Three biased qubits on a chain with XX coupling, and one mode with longitudinal coupling

With Pauli matrices X, Y, Z and an untruncated oscillator a, in units of a's quantum,
H = 0.25(X₁ + X₂ + X₃) + 0.5(Z₁ + Z₂ + Z₃) − 0.25(X₁X₂ + X₂X₃) + a†a + 0.8(Z₁ − Z₃)(a + a†).
Bound the ground energy E from below, by sums of squares and by constraints on the ground state's moments.

Bounds are rounded outwards (lower ones down, upper ones up). Gaps and percentages come from the printed numbers, unless stated otherwise.

H is real and commutes with the relabelling (3 → 1, 1 → 3, a → −a). A Ritz state with up to 20 quanta gives E ≤ −3.2028558, which is S ≈ 1.34 below the uncoupled level at −1.861. Dropping the square A†A with A = 0.8(Z₁ − Z₃) + a leaves −1.28 + 0.25(X₁ + X₂ + X₃) + 0.5(Z₁ + Z₂ + Z₃) − 0.25(X₁X₂ + X₂X₃) + 1.28Z₁Z₃, so E ≥ −3.4035, a gap of 0.15 S.

Any other squares A†A may be dropped too, if what remains acts on the qubits alone. Letting A combine a, a† and qubit operators of the same symmetry gives −3.2427, closing 80% of that gap. Further terms in A, the best pair first, with the runners-up in brackets:
Z₁Z₃a and Z₁Z₃a†: −3.2079, 97% closed (in their place, the pair with X₁X₂X₃a would reach about −3.2285 and that with X₁X₃a −3.2293).

Allowing every A that is linear in the oscillator is the same as minimizing ⟨H⟩ over moments of degree 2 with all ⟨A†A⟩ ≥ 0, and gives −3.2063. An eigenstate also has ⟨[H, O]⟩ = 0, which that optimum violates. Of the most violated cases, these four gain most, with shares from unrounded bounds:
[H, X₁Z₃a] = 0.8X₁ + 0.8iY₁Z₃ − 0.5iX₁Y₃a − X₁Z₃a + iY₁Z₃a + 0.5iX₁X₂Y₃a + 1.6i(Y₁Z₃a² + Y₁Z₃a†a) has the mean 0.14. Imposed alone, it closes 25% of what is left.
[H, X₁X₂Z₃a] = 0.8X₁X₂ + 0.8iY₁X₂Z₃ + 0.5iX₁Y₃a − 0.5iX₁X₂Y₃a − X₁X₂Z₃a + i(X₁Y₂Z₃a + Y₁X₂Z₃a) + 1.6i(Y₁X₂Z₃a² + Y₁X₂Z₃a†a) has the mean −0.12. Imposed alone, it closes 21% of what is left.
[H, X₁Z₂Z₃a] = 0.8X₁Z₂ + 0.8iY₁Z₂Z₃ + 0.5iY₂Z₃a − 0.5i(X₁Y₂Z₃a + X₁Z₂Y₃a) − X₁Z₂Z₃a + iY₁Z₂Z₃a + 1.6i(Y₁Z₂Z₃a² + Y₁Z₂Z₃a†a) has the mean −0.088. Imposed alone, it closes 18% of what is left.
[H, X₁a] = 0.8iY₁ + 0.8X₁Z₃ − X₁a + iY₁a + 1.6i(Y₁a² + Y₁a†a) has the mean −0.041. Imposed alone, it closes 9.3% of what is left.
A ground state has ⟨O†[H, O]⟩ ≥ 0 as well, since O cannot lower its energy. One case limits the fourth moment:
O = a²: ⟨1.6(Z₁a†²a − Z₃a†²a) + 2a†²a²⟩ ≤ 0.

In the table O runs over the products whose commutator fits the degree, and ⟨Oᵢ†[H, Oⱼ]⟩ is a positive matrix. A row keeps the bound from a subset of its constraints if that came out higher.
constraints | moments | lower bound | gap/S | time
degree 2: squares | 111 | −3.2063 | 0.0026 | 20 ms
and [H, O] | 111 | −3.20312 | 2.0e-4 | 30 ms
and O†[H, O] | 111 | −3.2028591 | 2.5e-6 | 0.6 s
degree 4: squares alone | 263 | −3.2063 | 0.0026 | 0.3 s
and O†[H, O] for O = a² | 263 | −3.2050 | 0.0016 | 0.2 s
and [H, O] | 263 | −3.202902 | 3.4e-5 | 0.2 s
and O†[H, O] | 263 | −3.2028591* | 2.5e-6 | 10 s
*Proved, but the solver was too inaccurate to tell whether these constraints give more.
Squares of degree 4 alone gain nothing, as their quartic terms cannot cancel. The solver's residuals are bounded with the ground state's ‖aᵏψ‖ ≤ 1.6ᵏ, which follows from taking those powers for O.

With ⟨H⟩ held below the Ritz bound, the sixth row encloses these moments of the equal mixture of ground states:
moment | first row's optimum (uncertified) | proved
⟨X₁⟩ | −0.190 | [−0.186, −0.184]
⟨Z₁⟩ | −0.009 | [−0.0134, −0.0129]
⟨X₂⟩ | −0.536 | [−0.5345, −0.5340]
⟨Z₂⟩ | −0.837 | [−0.8376, −0.8371]
⟨X₁X₂⟩ | 0.169 | [0.1628, 0.1637]
⟨Z₁a⟩ | −1.530 | [−1.526, −1.523]
⟨a²⟩ | 2.447 | [2.438, 2.441]
⟨a†a⟩ | 2.429 | [2.413, 2.418]